The monomer–dimer gas on a three-dimensional net with coordination 5, 6 and 7

The infinite net has sites A, B and C in each cell (r₁,r₂,r₃). The bonds are A–A(1,0,0), A–A(0,0,1), A–B(0,−1,0), A–C, A–C(0,0,−1), B–B(1,0,0), B–C, B–C(0,0,−1), C–C(0,0,1) and their translates, where a bare letter means cell 0. Dimers cover bonds, no two sharing a site, with activity z = 1/2. Bound the pressure p = lim (ln Z)/N per site.

Bounds are rounded outwards (lower ones down, upper ones up). Gaps and percentages come from the printed numbers.

By Heilmann–Lieb the matching polynomial's roots are real, with squares x ≤ 4(7 − 1) = 24. So p is the mean of g(x) = ½ ln(1 + (1/2)x), whose derivatives alternate in sign. By Godsil, ⟨xᵏ⟩ counts closed walks of length 2k on the tree of self-avoiding paths.

From A, the paths of 1, 2, … steps number 7, 38, 188, 890, 4238, and the closed walks of 2, 4, … steps 7, 7² + 4×6 + 4 + 2×5 = 87, 7³ + 2×7×38 + 4×6² + 4² + 2×5² + 188 = 1273, then 20123 and 332841.
From B, the paths of 1, 2, … steps number 5, 24, 124, 618, 3030, and the closed walks of 2, 4, … steps 5, 5² + 6 + 2×4 + 2×5 = 49, 5³ + 2×5×24 + 6² + 2×4² + 2×5² + 124 = 607, then 8517 and 129073.
From C, the paths of 1, 2, … steps number 6, 30, 144, 720, 3546, and the closed walks of 2, 4, … steps 6, 6² + 2×6 + 2×4 + 2×5 = 66, 6³ + 2×6×30 + 2×6² + 2×4² + 2×5² + 144 = 874, then 12754 and 197954.
With three rings of 3 bonds per cell, the mean first departs from that on the tree of all non-reversing paths at k = 3: 924 − 6×3/3 = 918.

For k = 0, 1, …, the moments mₖ = ⟨xᵏ⟩ begin 1, 6, 202/3, 918, 13798, 219956, 10940602/3, 62183330. The means of (24 − x)xᵏ begin 18, 230/3, 698, 8234, 111196, 4896230/3.

A Gauss, Radau or Lobatto rule replaces the spectrum by a few weighted nodes with the same moments up to order K, fixing none, one or both ends of x's range as nodes. The others are the roots of a polynomial that is orthogonal under the weight which vanishes at those ends. The rule integrates a Hermite interpolant of g, whose remainder has one sign, so rules with a node at 0 give lower bounds and the others upper bounds.
K = 1: Lobatto gives (3/4) g(0) + (1/4) g(24), so p ≥ 0.320.
   Gauss gives g(6), so p ≤ 0.694.
K = 2: Radau gives (47/101) g(0) + (54/101) g(101/9), so p ≥ 0.504.
   Radau gives (486/533) g(115/27) + (47/533) g(24) ≈ 0.5202 + 0.1131, so p ≤ 0.634.
K = 3: Lobatto gives 0.3991 g(0) + 0.5653 g(1047/115) + 0.03555 g(24) ≈ 0 + 0.4845 + 0.0456, so p ≥ 0.530.
   Gauss, from the roots of 141x² − 2313x + 4384, gives 0.683047 g(2.18692) + 0.3169533 g(14.21733) ≈ 0.252324 + 0.331681, so p ≤ 0.585.
K = 4: Radau, from the roots of 548x² − 11799x + 48567, gives 0.30209 g(0) + 0.49385 g(5.543) + 0.20406 g(15.99) ≈ 0 + 0.3278 + 0.2241, so p ≥ 0.551.
   Radau, from the roots of 3761x² − 53268x + 81039, gives 0.61750 g(1.7335) + 0.3674 g(12.43) + 0.01514 g(24) ≈ 0.1927 + 0.3630 + 0.0194, so p ≤ 0.576.
K = 5: Lobatto, from the roots of 108052x² − 2083271x + 7362039, gives 0.27291 g(0) + 0.47107 g(4.660) + 0.24945 g(14.62) + 0.0065692 g(24) ≈ 0 + 0.283 + 0.264 + 0.008, so p ≥ 0.555.
   Gauss, from the roots of 176060x³ − 4685301x² + 30277893x − 27813504, gives 0.4968 g(1.097) + 0.36284 g(8.425) + 0.14032 g(17.09) ≈ 0.109 + 0.300 + 0.158, so p ≤ 0.567.

Gaps are relative to the last row's midpoint, p ≈ 0.562, and K = 9 is skipped.
K | p ≥ | p ≤ | gap/p
6 | 0.5598 | 0.5648 | 0.89%
7 | 0.5606 | 0.5630 | 0.43%
8 | 0.5615 | 0.5627 | 0.21%
10 | 0.56187 | 0.56214 | 0.048%
11 | 0.56191 | 0.56205 | 0.025%
These rules and 11 exact moments took 5 s. The Mayer series begins 3/2 − 101/24 + 153/8 − 6899/64 ≈ −91.38, with growing terms. At K = 8, knowing only x ≤ 48 gives p ≤ 0.5629, and having no ceiling p ≤ 0.5630, which multiply the gap by 1.2 and 1.3.

The covered share of the sites is ρ = ⟨zx/(1 + zx)⟩. Its derivatives in x alternate too, and the rules without the top node are Padé approximants. These are the first few.
ρ ≤ 6z/(1 + 6z) = 0.7500
ρ ≥ 54z/(9 + 101z) ≥ 0.4537
ρ ≤ (846z + 4384z²)/(141 + 2313z + 4384z²) ≤ 0.6347
ρ ≥ (9864z + 101686z²)/(1644 + 35397z + 145701z²) ≥ 0.5442
ρ ≤ (3169080z + 48771298z² + 83440512z³)/(528180 + 14055903z + 90833679z² + 83440512z³) ≤ 0.5949
K = 11 gives 0.57715 ≤ ρ ≤ 0.57812. The Bethe approximation, which ignores rings, gives p ≈ 0.56294, and that lies 0.16% of p above the upper bound.